Bounds from closed walks for the mass-imbalanced Hubbard model on a two-dimensional net with hexagons, 8-rings and five sites per cell at n = 1

Spin-½ electrons move on an infinite two-dimensional lattice with sites A, B, C, D and E in each cell. Each cell's bonds, with the far end's cell offset in brackets, are of three types:
  α: A–B, D–B(1,1), with t↑ = 1, t↓ = 0.2
  β: A–D, with t↑ = 1, t↓ = 0.2
  γ: A–C, D–E, A–C(1,0), D–E(1,0), with t↑ = 2, t↓ = 0.4
Coordination numbers are 4 for A and D, and 2 for B, C and E.

  H = Σ_bonds [−t↑ T↑_ij − t↓ T↓_ij] + Σ_sites U d_i,

with T↑_ij = c†_i↑ c_j↑ + h.c., T↓_ij = c†_i↓ c_j↓ + h.c., n_i = n_i↑ + n_i↓ and d_i = n_i↑ n_i↓. Here U = 4. There is n = 1 electron per site, with any magnetization, and e is the ground-state energy per site. What do closed walks prove about e and ⟨d⟩?

Bounds are rounded outwards (lower ones down, upper ones up). Gaps come from the printed bounds, as does the percentage after “at least”, which is rounded down.

The Langer–Mattis bound. The lattice is bipartite, so averaging over particle–hole conjugation makes every ⟨n_iσ⟩ = ½. Then b_iσ = (2n_i,−σ − 1)c_iσ has {b, b†} = 1 and ⟨{c, b†}⟩ = 0, so c and b obey Pauli's principle as two orbitals would. Since d = (c†b + b†c)/4 + n_σ/2, H is quadratic in them apart from U/4 per site, and a level ε of the spin-up hopping matrix gives the block [[ε, 5/6], [5/6, 0]] for spin up and 0.2 times that for spin down, with U shared in the ratio of the hoppings. Filling the negative levels gives
  e ≥ 1 − avg √(0.36ε² + 1),
where avg is the mean over that matrix's spectrum. Freezing the down spins on either sublattice, with equal probability, puts the up spins in a staggered potential ±2, so
  e ≤ 1 − avg √(0.25ε² + 1).

At wave vector k the levels solve ε⁵ − (19 + 16 cos k₁)ε³ + (2 cos(k₁ + k₂))ε² + (112 + 144 cos k₁ + 32 cos 2k₁)ε = 0. Let w count the walks of j steps to each site, weighted by the product of their t. Then Σw², averaged over the start, is M_2j = avg ε^2j.
  From A (and likewise D), by j:
    1: 2 on C, C(1,0); 1 on B, D. Σw² = 10.
    2: 10 on A; 4 on A(−1,0), A(1,0); 2 on E, E(1,0); 1 on D(−1,−1), B(1,1). Σw² = 142.
    3: 28 on C, C(1,0); 19 on D; 11 on B; 8 on C(−1,0), D(−1,0), D(1,0), C(2,0); 4 on B(−1,0), B(1,0); 2 on E(−1,−1), E(0,−1); 1 on A(−1,−1), A(1,1). Σw² = 2348.
    4: 142 on A; 84 on A(−1,0), A(1,0); 54 on E, E(1,0); 20 on D(−1,−1), B(1,1); 16 on A(−2,0), E(−1,0), A(2,0), E(2,0); 8 on D(−2,−1), D(0,−1), B(0,1), B(2,1); 2 on C(−1,−1), C(0,−1), C(1,1), C(2,1); 1 on B(−1,−1), D(1,1). Σw² = 42206.
  From B, by j:
    1: 1 on D(−1,−1), A. Σw² = 2.
    2: 2 on E(−1,−1), E(0,−1), B, C, C(1,0); 1 on A(−1,−1), D. Σw² = 22.
    3: 11 on D(−1,−1), A; 4 on D(−2,−1), A(−1,0), D(0,−1), A(1,0); 2 on C(−1,−1), C(0,−1), E, E(1,0); 1 on B(−1,−1), B(1,1). Σw² = 324.
    4: 30 on E(−1,−1), E(0,−1), C, C(1,0); 22 on B; 20 on A(−1,−1), D; 8 on A(−2,−1), E(−2,−1), B(−1,0), C(−1,0), D(−1,0), A(0,−1), E(1,−1), B(1,0), D(1,0), C(2,0); 1 on D(−2,−2), A(1,1). Σw² = 5526.
    5: 162 on D(−1,−1), A; 92 on 4 sites; 56 on 4 sites; 21 on B(−1,−1), B(1,1); 16 on 8 sites; 8 on 4 sites; 2 on 4 sites; 1 on A(−2,−2), D(1,1). Σw² = 102092.
  From C (and likewise E), by j:
    1: 2 on A(−1,0), A. Σw² = 8.
    2: 8 on C; 4 on C(−1,0), C(1,0); 2 on B(−1,0), D(−1,0), B, D. Σw² = 112.
    3: 28 on A(−1,0), A; 8 on A(−2,0), E, A(1,0); 4 on E(−1,0), E(1,0); 2 on D(−2,−1), D(−1,−1), B(0,1), B(1,1). Σw² = 1808.
    4: 112 on C; 72 on C(−1,0), C(1,0); 54 on D(−1,0), D; 30 on B(−1,0), B; 16 on C(−2,0), D(−2,0), D(1,0), C(2,0); 8 on B(−2,0), E(−1,−1), B(1,0); 4 on E(−2,−1), E(0,−1); 2 on A(−2,−1), A(−1,−1), A(0,1), A(1,1). Σw² = 31808.
Carried on to j = 6, this gives M_2 = (2 × 10 + 2 + 2 × 8)/5 = 7.6, M_4 = (2 × 142 + 22 + 2 × 112)/5 = 106, M_6 = (2 × 2348 + 324 + 2 × 1808)/5 = 1727.2, M_8 = (2 × 42206 + 5526 + 2 × 31808)/5 = 30710.8, M_10 = 576765.6 and M_12 ≈ 11231000. Numbers marked ≈ are rounded from exact fractions, which the later steps use.

In x = ε², the square root has negative even derivatives and positive odd ones. So Gauss's quadrature overestimates its mean, and Radau's, with an extra node at x = 0, underestimates it.
  One Gauss node, at M_2: e ≥ 1 − √(0.36 × 7.6 + 1) ≥ −0.9329.
  One Radau node, at M_4/M_2 = 265/19 with weight M_2²/M_4 = 722/1325: 1 − (603/1325) × 1 − (722/1325)√(0.25 × 265/19 + 1) gives e ≤ −0.6093.
More nodes are zeros of the orthogonal polynomials P_(j+1) = εP_j − a_j P_(j−1), with a_j = 7.6, 603/95, 6565/1273, ≈7.5091, ≈4.2987, ≈6.6495. An equation with ≈ has rounded coefficients, and the nodes solve the exact one. Each sum is of weight × square root, and its bound is certified from unrounded values.
  Gauss, to M_6: 67x² − 1280x + 2626 = 0 at 2.33758 and 16.76689; 0.63530 × 1.35703 + 0.36470 × 2.65256 ≈ 1.82951, so e ≥ −0.8296.
  Radau, to M_8: 3939x² − 104831x + 566927 = 0 at 7.54969 and 19.06392; 0.33116 × 1.00000 + 0.44733 × 1.69924 + 0.22151 × 2.40125 ≈ 1.62318, so e ≤ −0.6231.
  Gauss, to M_10: x³ − 30.912x² + 226.05x − 168.48 ≈ 0 at 0.83898, 10.00865 and 20.06470; 0.44394 × 1.14107 + 0.39078 × 2.14549 + 0.16528 × 2.86763 ≈ 1.81894, so e ≥ −0.8190.
  Radau, to M_12: x³ − 37.562x² + 403.02x − 1125.5 ≈ 0 at 4.35634, 12.44494 and 20.76050; 0.28159 × 1.00000 + 0.29580 × 1.44537 + 0.29609 × 2.02762 + 0.12652 × 2.48800 ≈ 1.62427, so e ≤ −0.6242.
Walks of 16 steps give −0.8177 ≤ e ≤ −0.6243, and of 24 or 32 steps give −0.8174 ≤ e ≤ −0.6243, in <0.1 s. By Radau's rule the lower formula is at most −0.8173.

Anderson's bound instead spreads one cell of H − μN over equivalent terms of an operator h on the sites A00 B00 C00 D00 A10 C10, numbered from 1, and takes its lowest level over all particle numbers. Sites are named by position, so B10 is site B of cell (1,0). The best weights, at μ = 2, round to
  h = −0.4 T↓_12 − 0.2 T↓_14 − 0.53 T↓_13 − 0.74 T↓_16 − 0.33 T↓_56 − 2 T↑_12 − T↑_14 − 2.9 T↑_13 − 4.07 T↑_16 − 1.03 T↑_56 + 8.15 d_1 − 0.04 d_4 − 0.11 d_5 + 4 d_2 + 1.52 d_3 + 6.48 d_6 − 4.07 n_1 + 0.02 n_4 + 0.05 n_5 − 2 n_2 − 0.76 n_3 − 3.24 n_6.
With 0, 1, 2, … electrons the lowest levels are about 0.00, −8.83, −11.35, −13.15, −14.06, −14.176, −14.179, −14.177, −14.07, −13.15, −11.35, −8.84, 0.00. The proved minimum gives e ≥ [−14.1786 + 2 × 5]/5 ≥ −0.8358. A separate certificate, not shown, has less rounded coefficients, and its own minimum over all particle numbers gives −0.8356.
Below, U varies, and the best bounds' gap is relative to |upper bound|. The upper bound is the better of the frozen state and a staggered Fermi sea.
U | Langer–Mattis | cluster | upper bound | gap
1 | −1.1844 | −1.2710 | −1.1272 | 5.1%
2 | −1.0379 | −1.1052 | −0.9134 | 14%
4 | −0.8174 | −0.8356 | −0.6243 | 31%
8 | −0.5520 | −0.5104 | −0.4036 | 26%
16 | −0.3192 | −0.2695 | −0.2259 | 19%
The cluster is better at U = 8 and 16. At large U the two formulas tend to −5.472/|U| and −3.8/|U|.

At U = 4, a matrix-product state of bond dimension 120 on independent strips improves the upper bound to −0.6823, so at least 30% of the gap between the two 32-step bounds lies on the upper side. Thus −0.8174 ≤ e ≤ −0.6823. The lower bound comes from walks of 32 steps, by a separate certificate that is not shown. Since e is concave in U with slope ⟨d⟩, the chord to U = 8 gives ⟨d⟩ ≥ (−0.5104 + 0.6823)/4 ≥ 0.042, and that to U = 1 gives ⟨d⟩ ≤ (−0.6823 + 1.1844)/3 ≤ 0.168. Uncertified, the lower formula's slope is 0.091, and the best trial state has 0.099.